A ladder of bounds on the lowest ¹Σg⁺, ³Σu⁺ and ¹Σu⁺ levels of two electrons on four charges 3/4 (line with spacings R, 2R/3 and R, R = 2.5 bohr)

Two electrons move in the continuum around fixed point charges: X(1), X(2), X(3) and X(4) lie on a line in that order, with spacings R, 2R/3 and R, where R = 2.5. In atomic units Ĥ = h₁ + h₂ + 1/r₁₂, with h = −∇²/2 − (3/4)/r_X(1) − (3/4)/r_X(2) − (3/4)/r_X(3) − (3/4)/r_X(4). Energies omit the Coulomb energy among the centres, (9/16)/1.667 + 2·(9/16)/2.5 + 2·(9/16)/4.167 + (9/16)/6.667 ≈ 1.142. The point group is D∞h, of whose rotations about the z axis only multiples of 45° are used to sort the states. In each of the sectors ¹Σg⁺ (totally symmetric), ³Σu⁺ (transforming like z) and ¹Σu⁺, the levels are E₀ ≤ E₁ ≤ …, with each multiplet counted once. Enclose E₀.

Bounds are rounded outwards (lower ones and ρ down, upper ones up). Percentage gaps come from the printed numbers.

The simplest bound unites the centres. With the hydrogen-like g_A = −∇²/2 − 3/r_A, h = (1/4)g_X(1) + (1/4)g_X(2) + (1/4)g_X(3) + (1/4)g_X(4), so dropping the repulsion and filling each g's shells gives at least −9 for singlets (1s²) and −5.625 for triplets (1s 2s). The states of h below −0.225 are counted by the eigenvalues above 1 of its Birman–Schwinger kernel. Expanding that in 1540 Sturmians, with a bound on the rest, shows that eigenvalue number 28 is at most 0.976, so there are only 27: 5×σg + 4×σu + 3×πu + 2×πg + 2×δg + δu + φu. Gaussian orbitals |i⟩ approximate those, and 2×πu + 2×σu + 2×σg + πg + δg more allow for correlation. Bounds on their residuals prove h ≥ Σ eᵢ|i⟩⟨i| − 0.225(1 − P), where P projects on all 39. These are the main ones used below, with their radius about the centre of charge, their mean inverse distance from each kind of centre (which shows where they sit) and their e:

orbital | √⟨r²⟩ | ⟨1/r_X(1)⟩ | ⟨1/r_X(2)⟩ | e
1σg | 1.76 | 0.33 | 0.80 | −1.2254
1σu | 2.99 | 0.46 | 0.47 | −0.9259
2σg | 3.65 | 0.51 | 0.38 | −0.7529
2σu | 4.2 | 0.36 | 0.45 | −0.5097
3σg | 4.4 | 0.23 | 0.30 | −0.4912
3σu | 5.9 | 0.26 | 0.21 | −0.3557

¹Σg⁺ has 7·8/2 (σg⊗σg) + 6·7/2 (σu⊗σu) + 5·6/2 (πu⊗πu) + 3·4/2 (πg⊗πg) + 3·4/2 (δg⊗δg) + 1·2/2 (δu⊗δu) + 1·2/2 (φu⊗φu) = 78 configurations. ³Σu⁺ has 7·6 (σg⊗σu) + 5·3 (πu⊗πg) + 3·1 (δg⊗δu) = 60 configurations. ¹Σu⁺ has 7·6 (σg⊗σu) + 5·3 (πu⊗πg) + 3·1 (δg⊗δu) = 60 configurations. Without repulsion a configuration has its bare energy, the sum of its e. A state with an electron outside P is only known to lie above −1.2254 − 0.225 = −1.4504, a ceiling on every bound from these orbitals. Bazley's projection restores part of the repulsion: by Cauchy–Schwarz, 1/r₁₂ is at least the operator that is (Q r₁₂ Q)⁻¹ on a set Q of configurations and 0 elsewhere, so that replacement lowers every level.

Alone in Q, a configuration is lifted by 1/⟨r₁₂⟩, which is less than its true ⟨1/r₁₂⟩, while the others stay at their bare energies. The lowest few are:

sector | configuration | bare | ⟨r₁₂⟩ | bare + 1/⟨r₁₂⟩ | ⟨1/r₁₂⟩
¹Σg⁺ | (1σg)² | −1.2254 − 1.2254 = −2.4508 | 2.251 | −2.01 | 0.593
¹Σg⁺ | 1σg 2σg | −1.2254 − 0.7529 = −1.9783 | 3.654 | −1.70 | 0.393
¹Σg⁺ | (1σu)² | −0.9259 − 0.9259 = −1.8518 | 3.750 | −1.59 | 0.393
¹Σg⁺ | 1σg 3σg | −1.2254 − 0.4912 = −1.7166 | 4.398 | −1.49 | 0.291
³Σu⁺ | 1σg 1σu | −1.2254 − 0.9259 = −2.1513 | 3.670 | −1.88 | 0.317
³Σu⁺ | 1σg 2σu | −1.2254 − 0.5097 = −1.7351 | 4.141 | −1.49 | 0.304
³Σu⁺ | 1σu 2σg | −0.9259 − 0.7529 = −1.6788 | 5.364 | −1.49 | 0.235
³Σu⁺ | 1σg 3σu | −1.2254 − 0.3557 = −1.5811 | 5.820 | −1.41 | 0.202
¹Σu⁺ | 1σg 1σu | −1.2254 − 0.9259 = −2.1513 | 2.710 | −1.78 | 0.491
¹Σu⁺ | 1σg 2σu | −1.2254 − 0.5097 = −1.7351 | 3.996 | −1.48 | 0.407
¹Σu⁺ | 1σu 2σg | −0.9259 − 0.7529 = −1.6788 | 2.979 | −1.34 | 0.481
¹Σu⁺ | 1σg 3σu | −1.2254 − 0.3557 = −1.5811 | 5.814 | −1.41 | 0.207

With Q made of all configurations of the lowest orbitals (32 s in all), each sector's first two levels are bounded as follows:

orbitals | size of Q in ¹Σg⁺ | E₀ ≥ | E₁ ≥ | size of Q in ³Σu⁺ | E₀ ≥ | E₁ ≥ | size of Q in ¹Σu⁺ | E₀ ≥ | E₁ ≥
1 | 1 | −2.0066 | −1.9783 | 0 | −2.1513 | −1.7351 | 0 | −2.1513 | −1.7351
2 | 2 | −2.0021 | −1.9783 | 1 | −1.8789 | −1.7351 | 1 | −1.7823 | −1.7351
3 | 4 | −1.9999 | −1.7166 | 2 | −1.8718 | −1.7351 | 2 | −1.7803 | −1.7351
5 | 5 | −1.9968 | −1.7166 | 2 | −1.8718 | −1.7351 | 2 | −1.7803 | −1.7351
7 | 10 | −1.9922 | −1.6725 | 6 | −1.8672 | −1.5811 | 6 | −1.7743 | −1.5811
12 | 15 | −1.9920 | −1.6722 | 10 | −1.8666 | −1.4936 | 10 | −1.7724 | −1.4936
18 | 29 | −1.9895 | −1.6679 | 18 | −1.8659 | −1.4936 | 18 | −1.7717 | −1.4936
27 | 39 | −1.9890 | −1.6672 | 28 | −1.8654 | −1.4850 | 28 | −1.7705 | −1.4529
33 | 59 | −1.9822 | −1.6575 | 42 | −1.8642 | −1.4826 | 42 | −1.7697 | −1.4521
39 | 78 | −1.9783 | −1.6549 | 60 | −1.8626 | −1.4788 | 60 | −1.7644 | ceiling

For a normalized ψ of K symmetrized correlated Gaussians, λ = ⟨Ĥ⟩ is an upper bound and r = (Ĥ − λ)ψ is the residual. If λ < ρ ≤ E₁, then (Ĥ − E₀)(Ĥ − ρ) ≥ 0, which gives Temple's E₀ ≥ λ − ‖r‖²/(ρ − λ). Even with half its kinetic energy, h is certified to stay above −1.65. So with T the electrons' kinetic energy and any s > 0, Ĥ + c ≥ (T + s)/2 for c = 3.3 + s/2. Dividing the product by Ĥ + c discounts the residual's short wavelengths, and gives the weighted bound E₀ ≥ λ − μ(ρ + c)/(ρ − λ) for a certified μ ≥ 2⟨r|(T + s)⁻¹|r⟩. Both norms are rounded up far enough to cover the rounding of λ.

¹Σg⁺ has ρ = −1.655, s = 0.5 and c = 3.55:

K | λ | ‖r‖² | μ | Temple's bound | weighted bound | seconds
4 | −1.944 | 0.321 | 0.0537 | −3.06 | −2.297 | 0.1
8 | −1.9612 | 0.202 | 0.0158 | −2.621 | −2.0590 | 0.3
16 | −1.9666 | 0.109 | 0.00348 | −2.317 | −1.9878 | 0.6
32 | −1.96777 | 0.0598 | 0.000666 | −2.159 | −1.97181 | 1.2
64 | −1.968005 | 0.0240 | 7.19×10⁻⁵ | −2.0447 | −1.968441 | 3.3
128 | −1.9680291 | 0.00888 | 6.86×10⁻⁶ | −1.9964 | −1.9680707 | 12
256 | −1.96803118 | 0.00314 | 6.83×10⁻⁷ | −1.9781 | −1.96803532 | 45

In the last row ρ − λ = 0.31303118, so the weighted bound subtracts 6.83×10⁻⁷·1.895/0.31303118 ≤ 0.00000414.

³Σu⁺ has ρ = −1.479, s = 1 and c = 3.8:

K | λ | ‖r‖² | μ | Temple's bound | weighted bound | seconds
4 | −1.839 | 0.291 | 0.0385 | −2.648 | −2.088 | 0.06
8 | −1.8541 | 0.189 | 0.0129 | −2.358 | −1.9340 | 0.2
16 | −1.8589 | 0.108 | 0.00314 | −2.144 | −1.8781 | 0.4
32 | −1.86022 | 0.0556 | 0.000528 | −2.007 | −1.86344 | 0.8
64 | −1.860423 | 0.0247 | 6.38×10⁻⁵ | −1.9252 | −1.860812 | 3.0
128 | −1.8604469 | 0.00854 | 4.85×10⁻⁶ | −1.8829 | −1.8604765 | 11
256 | −1.86044858 | 0.00291 | 5.40×10⁻⁷ | −1.86808 | −1.86045187 | 43

In the last row ρ − λ = 0.38144858, so the weighted bound subtracts 5.40×10⁻⁷·2.321/0.38144858 ≤ 0.00000329.

¹Σu⁺ has ρ = −1.451, s = 1 and c = 3.8:

K | λ | ‖r‖² | μ | Temple's bound | weighted bound | seconds
4 | −1.733 | 0.316 | 0.0444 | −2.86 | −2.103 | 0.1
8 | −1.748 | 0.221 | 0.0174 | −2.493 | −1.886 | 0.2
16 | −1.7559 | 0.135 | 0.00465 | −2.199 | −1.7918 | 0.6
32 | −1.75782 | 0.0668 | 0.000829 | −1.976 | −1.76417 | 1.4
64 | −1.758154 | 0.0284 | 9.66×10⁻⁵ | −1.8507 | −1.758893 | 4.2
128 | −1.7581871 | 0.0105 | 1.01×10⁻⁵ | −1.7924 | −1.7582644 | 13
256 | −1.75819044 | 0.00341 | 1.01×10⁻⁶ | −1.7693 | −1.75819817 | 50

In the last row ρ − λ = 0.30719044, so the weighted bound subtracts 1.01×10⁻⁶·2.349/0.30719044 ≤ 0.00000773.

Here are the lower bounds together. In brackets is each one's gap to the best upper bound, relative to the ionization energy (the ion's ground energy, from a separate trial function, less this level's upper bound: −1.225 + 1.968 = 0.743 for ¹Σg⁺, −1.225 + 1.860 = 0.635 for ³Σu⁺, −1.225 + 1.758 = 0.533 for ¹Σu⁺).

method | ¹Σg⁺ | ³Σu⁺ | ¹Σu⁺
united centres | −9 (946%) | −5.625 (593%) | −9 (1359%)
bare | −2.4508 (65%) | −2.1513 (46%) | −2.1513 (74%)
Bazley, one configuration | −2.0066 (5.2%) | −1.8789 (2.9%) | −1.7823 (4.5%)
Bazley, 39 orbitals | −1.9783 (1.4%) | −1.8626 (0.34%) | −1.7644 (1.2%)
Temple | −1.9781 (1.4%) | −1.86808 (1.2%) | −1.7693 (2.1%)
weighted | −1.96803532 (0.00056%) | −1.86045187 (0.00052%) | −1.75819817 (0.0015%)
E₀ ∈ | [−1.96803532, −1.96803118] | [−1.86045187, −1.86044858] | [−1.75819817, −1.75819044]

³Σu⁺ − ¹Σg⁺ is in [0.10757931, 0.10758674], and the first row whose bound on ³Σu⁺ proves that order is "Bazley, one configuration". ¹Σu⁺ − ¹Σg⁺ is in [0.20983301, 0.20984488], and the first row whose bound on ¹Σu⁺ proves that order is "Bazley, one configuration". Adding at most 1.142 for the centres puts ¹Σg⁺ below −0.826, at least 0.263 below separated centres with one 1s electron on a charge 3/4 and one 1s electron on another charge 3/4 (−9/32 − 9/32 = −0.5625), which is not the only way to break up. Adding at most 1.142 for the centres puts ³Σu⁺ below −0.718, at least 0.155 below separated centres with one 1s electron on a charge 3/4 and one 1s electron on another charge 3/4. The lowest triplet is ³Σu⁺, as the same methods give ³Σg⁺ ≥ −1.7043, ³Πu ≥ −1.5650, ³Πg ≥ −1.4573 and at least −1.4504 in every other sector. The last trial functions have these means, which are not bounds (Σ runs over the electrons, and equivalent centres are averaged):

state | kinetic energy | r₁₂ | 1/r₁₂ | Σ1/r_X(1) | Σ1/r_X(2)
¹Σg⁺ | 0.725 | 3.27 | 0.386 | 0.719 | 1.333
³Σu⁺ | 0.833 | 4.27 | 0.267 | 0.826 | 1.147
¹Σu⁺ | 0.857 | 3.77 | 0.320 | 0.797 | 1.159